Sturmian bounds for H₇⁶⁺ as a piece of the face-centred cubic lattice

Nuclei 1–7, each of charge 1, are fixed at (0,1,1), (1,1,0), (1,1,2), (2,0,0), (2,0,2), (2,1,1) and (3,2,1), in units of 2/√2. An electron in ℝ³, at distances r₁, …, r₇ from them, has H = −½Δ − 1/r₁ − … − 1/r₇ in atomic units. We enclose its ground energy E.

Bounds are rounded outwards (lower ones down, upper ones up), and the ratios Mv/v up for E's lower bound and down for its upper one. Gaps and percentages of −E come from the printed bounds.

The point group Cs makes the sites within {2,3} and {4,5} equivalent. The table gives the distances Rᵢⱼ, the potential of the other charges Zⱼ, and ⟨H⟩ (rounded up) in each nucleus's own 1s orbital. Distances, overlaps and matrices are shown rounded, but used unrounded.
site | to 1 | to 2 | to 3 | to 4 | to 5 | to 6 | to 7 | Σ Zⱼ/Rᵢⱼ | 1s energy
1 | 0 | 2 | 2 | 3.46 | 3.46 | 2.83 | 4.47 | 2.15 | −2.59
2 | 2 | 0 | 2.83 | 2 | 3.46 | 2 | 3.46 | 2.43 | −2.84
4 | 3.46 | 2 | 3.46 | 0 | 2.83 | 2 | 3.46 | 2.22 | −2.65
6 | 2.83 | 2 | 2 | 2 | 2 | 0 | 2 | 2.85 | −3.21
7 | 4.47 | 3.46 | 3.46 | 3.46 | 3.46 | 2 | 0 | 1.88 | −2.34
Site 6 gives E ≤ −3.21, and merging all 7 units of charge gives E ≥ −24.5.

In the inner product of −½Δ + k²/2, k/rᵢ = Σₙ Pᵢₙ/n, where Pᵢₙ projects on the n² Sturmians of shell n about site i (hydrogen orbitals, all with exponent k). So H ≥ −k²/2 exactly when K = Σ ZᵢPᵢₙ/n is at most k (Birman–Schwinger). Past shell N, replacing 1/n by 1/(N+1) raises K and gives a lower bound on E, while replacing it by 0 gives an upper bound. As Σₙ Pᵢₙ = 1, either leaves a finite matrix.

For N = 1, K ≤ 3.5 + ½Σ ZᵢPᵢ₁, and that sum's nonzero eigenvalues are those of Mᵢⱼ = S(Rᵢⱼ)Zⱼ, with the overlap S(R) = (1+kR)e^(−kR). For a positive v, the top one lies between the least and greatest (Mv)ᵢ/vᵢ (Collatz–Wielandt). At k = 4.1, S(2) = 0.0025 and the rest are under 0.0005. With v = 1 the greatest ratio is 1.013. So K ≤ 3.5 + 1.013/2 ≤ 4.1, and E ≥ −8.405.
For the upper bound, K ≥ Σ ZᵢPᵢ₁. At k = 1.58, S(2) = 0.176, S(2.83) = 0.063, S(3.46) = 0.027 and S(4.47) = 0.0069. Here are M, with its columns summed over equivalent sites, and a v:
M | 1 | 2,3 | 4,5 | 6 | 7 | v | Mv/v
1 | 1 | 0.353 | 0.054 | 0.063 | 0.007 | 3 | 1.634
2 | 0.176 | 1.063 | 0.204 | 0.176 | 0.027 | 4 | 1.581
4 | 0.027 | 0.204 | 1.063 | 0.176 | 0.027 | 3 | 1.673
6 | 0.063 | 0.353 | 0.353 | 1 | 0.176 | 5 | 1.602
7 | 0.007 | 0.054 | 0.054 | 0.176 | 1 | 2 | 1.641
So K reaches 1.581 ≥ 1.58, and E ≤ −1.2482.

More shells, with k tuned, give these bounds in interval arithmetic. Only functions invariant under Cs are needed, as the ground state is positive.
N | functions | tail 7/(N+1) | lower | upper | gap/(−E) | time
1 | 5 | 7/2 | −8.02 | −1.27 | 198% | 40 ms
2 | 22 | 7/3 | −4.64 | −1.97 | 78% | 40 ms
3 | 58 | 7/4 | −3.69 | −2.63 | 31% | 40 ms
4 | 120 | 7/5 | −3.49 | −3.11 | 11% | 90 ms
6 | 350 | 1 | −3.436 | −3.393 | 1.3% | 0.3 s
8 | 768 | 7/9 | −3.426 | −3.407 | 0.56% | 1.0 s
11 | 1870 | 7/12 | −3.4219 | −3.4149 | 0.20% | 6.2 s
From N = 6 to 11 the gap falls like N^−3.0. The upper bound passes site 6's −3.21 by N = 6. An uncertified Ritz calculation in 337 Gaussians gives −3.4193.

A cut only misprices the weight beyond it. Here, uncertified, are the N = 11 trial state's weights ⟨Pᵢₙ⟩ in percent, the Gaussians' ⟨1/rᵢ⟩ = −∂E/∂Zᵢ, and the same derivative of the N = 2 lower bound.
site | n=1 | 2 | 3 | 4 | 5 | 6 | n>6 | ⟨1/rᵢ⟩ | at N=2
1 | 2.5 | 8.9 | 22.2 | 31.8 | 22.9 | 7.5 | 4.2 | 0.445 | 1.08
2 | 9.2 | 20.3 | 31.3 | 26.3 | 9.3 | 1.5 | 2.1 | 0.604 | 1.26
4 | 4.7 | 14.6 | 30.5 | 32.0 | 13.3 | 2.2 | 2.7 | 0.522 | 1.15
6 | 37.2 | 36.1 | 18.9 | 5.8 | 0.9 | 0.4 | 0.7 | 0.990 | 1.61
7 | 0.8 | 4.6 | 16.9 | 32.9 | 30.0 | 10.9 | 3.9 | 0.393 | 0.986
So ⟨−½Δ⟩ ≈ −3.419 + 0.445 + 2×0.604 + 2×0.522 + 0.990 + 0.393 ≈ 0.66. Cutting only some sites from 8 shells to 2 drops the lower bound from −3.426 to −3.644 for {4,5} (6.4% of −E), −3.595 for {7} (4.9%), −3.593 for {2,3} (4.9%), −3.575 for {1} (4.4%) and −3.444 for {6} (0.53%).

Taking one nucleus away, with the others fixed, releases its repulsion less the rise in E:
removed | N | new E | repulsion lost | net energy released
1 | 12 | [−3.0163, −3.0116] | [2.1545, 2.1546] | [1.744, 1.756]
2 | 7 | [−2.922, −2.896] | [2.4309, 2.4310] | [1.905, 1.939]
4 | 7 | [−2.968, −2.944] | [2.2195, 2.2196] | [1.741, 1.773]
6 | 9 | [−2.679, −2.664] | [2.8535, 2.8536] | [2.095, 2.118]
7 | 9 | [−3.054, −3.043] | [1.8783, 1.8784] | [1.499, 1.518]
Losing nucleus 6 provably releases most among these.